Which solvable potential comes closest to a flat-bottomed well?

In the continuum in three dimensions, H = −∇² + V(r) (ħ = 1, mass ½), with V(r) = −60e^(−r⁴). With n radial nodes, bound the level (n = 0, ℓ = 3) by pointwise comparison with solvable potentials. Errors, in brackets, are relative to the binding energy.

Bounds are rounded outwards (lower ones down, upper ones up). Errors and the gap come from the printed numbers.

Let U be V plus the centrifugal term. If U − W ≥ c everywhere, min–max puts each level above c plus W's level, and U − W ≤ c puts it below. Each c is proved in interval arithmetic, for rounded parameters. Only some of the forms tried are listed. On each side the last is the best, leaving aside any that barely improves on a simpler one. Errors are measured from the middle of the node count's interval.

For n = 0, ℓ = 3, U = −60e^(−r⁴) + 12/r², and a validated node count gives −8.332 < E < −8.331.
- The Morse form, W = α²b²(e^(−2α(r − s)) − 2e^(−α(r − s))), has the level −α²(b − n − ½)² if b > n + ½, on the whole line, which only lowers it. With α = 3, s = 0.669 and b = 1.62: W = 23.6196[e^(−6(r − 0.669)) − 2e^(−3(r − 0.669))] and U − W ≥ 0, tightest at r ≈ 0.78 and ∞. Adding −(3·1.12)² ≈ −11.290 gives E ≥ −11.29 (36%).
- The pseudoharmonic form, W = s(s − 1)/r² + b²r², has the level b(4n + 2s + 1). With s = 4.24 and b = 7.32: W = 13.7376/r² + 53.5824r² and U − W ≤ −76.674, tightest at r ≈ 0.52 and 0.89. Adding 7.32·9.48 ≈ 69.394 gives E ≤ −7.28 (13%).
- The Pöschl–Teller form, W = α²s(s − 1)/sinh²(αr) − α²b(b + 1) sech²(αr), has the level −α²(b − s − 2n)² if b > s + 2n. With α = 0.67, s = 4.54 and b = 20.2: W = 7.21454124/sinh²(0.67r) − 192.236936 sech²(0.67r) and U − W ≤ 102.56, tightest at r ≈ 0.59 and 0.97. Adding −(0.67·15.66)² ≈ −110.086 gives E ≤ −7.52 (9.7%).
The gap is 45%. This is how far the two best curves lie from U:
r | 0.44 | 0.61 | 0.8 | 1 | 1.3
probability inside r | 2% | 15% | 50% | 82% | 98%
Morse, below | 4.77 | 2.74 | 0.04 | 4.19 | 10.23
Pöschl–Teller, above | 2.57 | 0.03 | 0.39 | 0.05 | 8.81